The saturation field of the Kondo–Hubbard model on the kagome lattice

Spin-½ electrons move on an infinite two-dimensional lattice with sites A, B and C in each cell. Each site i also has a localized spin ½, labelled i′. Each cell's bonds, with the far end's cell offset in brackets, are A–B, A–C, B–C, B–A(1,0), C–A(0,1), B–C(1,−1). Each site has four bonds.

  H = −Σ_bonds t T_ij + Σ_sites [U d_i + J_K S_i·S_i′],

with T_ij = Σ_σ (c†_iσ c_jσ + h.c.), n_i = n_i↑ + n_i↓, d_i = n_i↑ n_i↓ and S_i the spin at i. Here t = 1, U = 1 and J_K = −8. There is n = 1 electron per site. A field adds −ω times the total Sᶻ. What is the least ω = ω_c at which the state with all spins up is a ground state?

Bounds are rounded outwards (lower ones down, upper ones up), and Lanczos's values of Δ up. Percentages come from the printed bounds.

A lower bound on ω_c. The polarized state cannot hop, and is an eigenstate of H with energy −2 per site. If one flipped spin changes H by Δ, a dilute gas of them wins for ω < −Δ. Apply 3 S⁻_A + 2 S⁻_A′ − 3 S⁻_B − 2 S⁻_B′, summed over the cells R with phase exp(ik·R) at k = (0, π). Lanczos's recursion from this state has the diagonal elements 4/13, 42175/5863, ≈3.7438, ≈5.1803, ≈5.3297 and squared couplings 1804/169, ≈12.569, ≈5.6060, ≈12.751. Numbers marked ≈ are rounded from exact fractions, which the later steps use. Two vectors give Δ ≤ −0.9957, and further ones −1.4198, −1.5131 and −1.5570.
A larger basis has every configuration, up to translation, that H reaches in a few steps from a flip within one site. With 138 of them, the lowest Δ is about −1.542 at k = (0, 0), −1.560 at (0, π/2), −1.574 at (0, π), −1.563 at (π/3, −π/3), −1.577 at (2π/3, −2π/3), −1.567 at (2π/3, 2π/3) and −1.574 at (π, π/2). At k = (2π/3, −2π/3) the proved bounds are:
steps | configurations | ω_c is at least
1 | 18 | 1.1880
2 | 42 | 1.4465
3 | 84 | 1.5589
4 | 138 | 1.5767
6 | 288 | 1.5838
9 | 606 | 1.5843
Going on to 888 configurations adds nothing at this precision.
The flip can also fall apart. A hole at k = (0, 0) changes H by at most 0.0000, and a distant down electron at k = (0, 0) by at most −1.0000, so ω_c ≥ 1, which is no better.

An upper bound. Spread the terms of one cell of H − ωSᶻ − μ Σ n_i over equivalent places in a cluster operator h. The whole is then a positive sum of symmetric copies of h, so if all spins up is lowest in each, it is an exact ground state. The table has the least ω for which this was proved, with each type of term's total shared equally and with the shares optimized. All sites are equivalent. Sites are named by position, so B10 is site B of cell (1,0).
row | sites | bonds | equal weights | optimized | excess over 1.5843 | seconds
(a) | A00 B00 | 1 | 4.562 | 4.562 | 188% | <0.1
(b) | A00 B00 C00 | 3 | 2.514 | 2.514 | 59% | <0.1
(c) | A00 B00 C00 A01 | 4 | 3.453 | 2.422 | 53% | 0.8

Row (a), with sites numbered from 1 as listed, has bonds 12. At ω = 4.57 and μ = 0, take
  h = −6 T_12 − 24(S_1·S_1′ + S_2·S_2′)/2 + 3(d_1 + d_2)/2 − 13.71(Sᶻ_1 + Sᶻ_2)/2 − 13.71(Sᶻ_1′ + Sᶻ_2′)/2.
All spins up has −19.71. With Sᶻ lower by ½, 1, 3/2, … the lowest levels exceed that by about 0.43, 0.01, 7.28, 6.02, 14.14, 13.72, 20.99, 27.42. So ω_c ≤ 4.57. The table's 4.562 has a separate certificate, not shown, with less rounded coefficients.

Row (b) has bonds 12 13 23. At ω = 2.52 and μ = 0, take
  h = −6(T_12 + T_13 + T_23)/3 − 24(S_1·S_1′ + S_2·S_2′ + S_3·S_3′)/3 + 3(d_1 + d_2 + d_3)/3 − 7.56(Sᶻ_1 + Sᶻ_2 + Sᶻ_3)/3 − 7.56(Sᶻ_1′ + Sᶻ_2′ + Sᶻ_3′)/3.
All spins up has −13.56. The levels exceed that by about 0.26, 0.007, 0.48, 2.00, 2.70, 4.35, 5.22, 7.04, 8.04, 10.09, 12.86, 15.12. So ω_c ≤ 2.52. The table's 2.514 has a separate certificate.

Row (c) has bonds 12 13 23 34. At ω = 2.43 and μ = −0.228, take
  h = −1.849 T_12 − 3.834(T_13 + T_23)/2 − 0.317 T_34 − 12.587(S_1·S_1′ + S_2·S_2′)/2 − 6.686 S_3·S_3′ − 4.727 S_4·S_4′ + 2.186(d_1 + d_2)/2 + 2.295 d_3 − 1.481 d_4 + 0.43(n_1 + n_2)/2 − 0.425 n_3 + 0.679 n_4 − 5.18(Sᶻ_1 + Sᶻ_2)/2 − 2.749 Sᶻ_3 + 0.639 Sᶻ_4 − 3.808(Sᶻ_1′ + Sᶻ_2′)/2 − 2.024 Sᶻ_3′ − 1.458 Sᶻ_4′.
All spins up has −12.606. The levels exceed that by about 0.003, 0.006, 0.01, 0.07, 0.47, 0.77, 1.12, 2.36, 2.86, 4.49, 4.79, 6.93, 7.18, 9.56, 12.55, 14.58. So ω_c ≤ 2.43. The table's 2.422 has a separate certificate.

Row (c) is best, and equal weights reach only 2.514. Result: 1.5843 ≤ ω_c ≤ 2.422. So no larger complex can lie more than 0.8377 per flip below the best of the trial states. The upper bound comes from the separate certificate for row (c).